How small can Cs³⁵⁺ be?

Cs³⁵⁺ (calcium-like caesium) has 20 electrons and a fixed nucleus, with H = Σᵢ(−½∇ᵢ² − 55/rᵢ) + W (continuum, nonrelativistic, atomic units), where W sums 1/rᵢⱼ over 190 pairs. What do bounds on energies prove about ⟨Σrᵢ⟩, ⟨Σrᵢ²⟩ and ⟨Σ1/rᵢ²⟩ in an exact ground state, of energy E?

Bounds are rounded outwards (lower ones down, upper ones up), as are the two percentages that pin ⟨Σ1/rᵢ²⟩. The gap and percentages come from the printed numbers.

The Hartree–Fock determinant [Ar] 3d² ³F gives E ≤ −6635. So for an observable A and any number t, a lower bound L on H + tA gives, in the ground state, t⟨A⟩ ≥ L − E ≥ L + 6635. Smearing the 20 electrons to Gaussians of width s lowers their repulsion, and their difference from a screening charge (charges q shaped like exp(−r²/a²)) has a positive Coulomb energy. Dropping that square gives Onsager's inequality W ≥ Σᵢu(rᵢ) − D, with u(r) = maxₛ[Σq erf(r/√(a² + s²))/r − 1/(√(2π)s)] and D = ΣΣqq′/√(π(a² + a′²)). That leaves independent electrons, whose lowest levels we add up. At t = 0, (q, a) = (1.9, 0.028), (6.7, 0.083), (11.3, 0.24) gives D ≤ 1080.11 (the unrounded sum of self-energies near 51.4, 216, 212 and cross terms near 164, 100, 336). At a few radii, with one term for each Gaussian and the smeared electron's self-energy last, adding the terms as rounded:

r | best s | u(r) | screened charge 55 − ru
0.02 | 0.020 | 56 + 87 + 53 − 20 = 176 | 51.5
0.05 | 0.029 | 35.0 + 77.6 + 52.0 − 13.8 = 150.8 | 47.5
0.1 | 0.046 | 18.8 + 57.9 + 49.4 − 8.7 = 117.4 | 43.3
0.2 | 0.083 | 9.5 + 33.0 + 41.5 − 4.8 = 79.2 | 39.2
0.5 | 0.21 | 3.80 + 13.38 + 22.00 − 1.90 = 37.28 | 36.4

Lower bounds on the filled levels of −½∇² − 55/r + u are 1s² −1343.30, 2s² −263.48, 2p⁶ −253.98, 3s² −97.37, 3p⁶ −93.54, 3d² −86.95, so E ≥ −5667.32 − 1080.11 ≥ −6748. That gap, 113 or 1.7% of the upper bound's size, gets divided by t, so t can't be small, while a large t distorts the atom.

The virial theorem puts the kinetic energy at T ≤ 6748. Hardy's inequality gives ⟨Σ1/rᵢ²⟩ ≤ 8T ≤ 53984. Filling oscillator shells, 2 × 1.5 + 6 × 2.5 + 12 × 3.5 = 60, gives ⟨Σrᵢ²⟩ ≥ 60²/2T ≥ 0.266. Filling hydrogenic ones gives ⟨Σ1/rᵢ⟩ ≤ 2√((2/2 + 8/8 + 10/18)T) ≤ 263, so ⟨Σrᵢ⟩ ≥ 20²/263 ≥ 1.52. Adding tA to the one-electron potential, and refitting the screening, gives, around the best t:

A | t | L | ⟨A⟩
Σ1/rᵢ² | −0.015 | −6994 | ≤ 23934
Σ1/rᵢ² | −0.03 | −7279 | ≤ 21467
Σ1/rᵢ² | −0.07 | −8365 | ≤ 24715
Σ1/rᵢ² | 0.02 | −6466 | ≥ 8450
Σ1/rᵢ² | 0.05 | −6115 | ≥ 10400
Σ1/rᵢ² | 0.1 | −5657 | ≥ 9780
Σrᵢ | 150 | −6242 | ≥ 2.62
Σrᵢ | 300 | −5792 | ≥ 2.81
Σrᵢ | 700 | −4750 | ≥ 2.69
Σrᵢ² | 200 | −6580 | ≥ 0.275
Σrᵢ² | 500 | −6371 | ≥ 0.528
Σrᵢ² | 1000 | −6119 | ≥ 0.516

With the term 500r², (q, a) = (1.9, 0.028), (7.2, 0.09), (10.9, 0.19) gives D ≤ 1237.36 and, per electron, the lower bounds 1s² −1331.57, 2s² −245.83, 2p⁶ −237.75, 3s² −55.18, 3d⁸ −55.16, so H + tA ≥ −5132.94 − 1237.36 ≥ −6371. Hence ⟨Σrᵢ²⟩ ≥ (−6371 + 6635)/500 ≥ 0.528. Compared with t = 0, this filling has 6 more in 3d, with 6 fewer in 3p.

With the term 300r, (q, a) = (1.7, 0.027), (6.5, 0.086), (11.6, 0.17) gives D ≤ 1268.65 and, per electron, the lower bounds 1s² −1321.73, 2s² −217.30, 2p⁶ −212.34, 3d¹⁰ −17.08, so H + tA ≥ −4522.90 − 1268.65 ≥ −5792. Hence ⟨Σrᵢ⟩ ≥ (−5792 + 6635)/300 ≥ 2.81.

The term −0.03/r² lowers the effective l of s states to √(¼ − 0.06) − ½ = −0.064. Then (q, a) = (1.8, 0.025), (6.8, 0.08), (11.2, 0.24) gives D ≤ 1089.56 and, per electron, the lower bounds 1s² −1551.78, 2s² −285.32, 2p⁶ −260.17, 3s² −102.84, 3p⁶ −95.31, 3d² −88.09, so H + tA ≥ −6188.94 − 1089.56 ≥ −7279. Hence ⟨Σ1/rᵢ²⟩ ≤ (−7279 + 6635)/(−0.03) ≤ 21467.

For comparison, per electron in the determinant's (not canonical) orbitals:

subshell | ⟨1/r²⟩ | ⟨r⟩ | ⟨r²⟩
1s | 5953 | 0.0276 | 0.00102
2s | 650 | 0.117 | 0.0162
2p | 216 | 0.0999 | 0.0121
3s | 155 | 0.289 | 0.0952
3p | 51.1 | 0.277 | 0.0886
3d | 29.1 | 0.242 | 0.0680
sum over all 20 | 15177 | 3.61 | 0.965

So ⟨Σ1/rᵢ²⟩, of which 1s supplies 78%, is pinned between 68% and 142% of the determinant's value. The bound on ⟨Σrᵢ⟩ reaches 78% (from T alone, 42%), and that on ⟨Σrᵢ²⟩, of which 3p supplies 55%, reaches 55% (from T alone, 28%). Neither gets an upper bound, since for t < 0 the energy is unbounded below.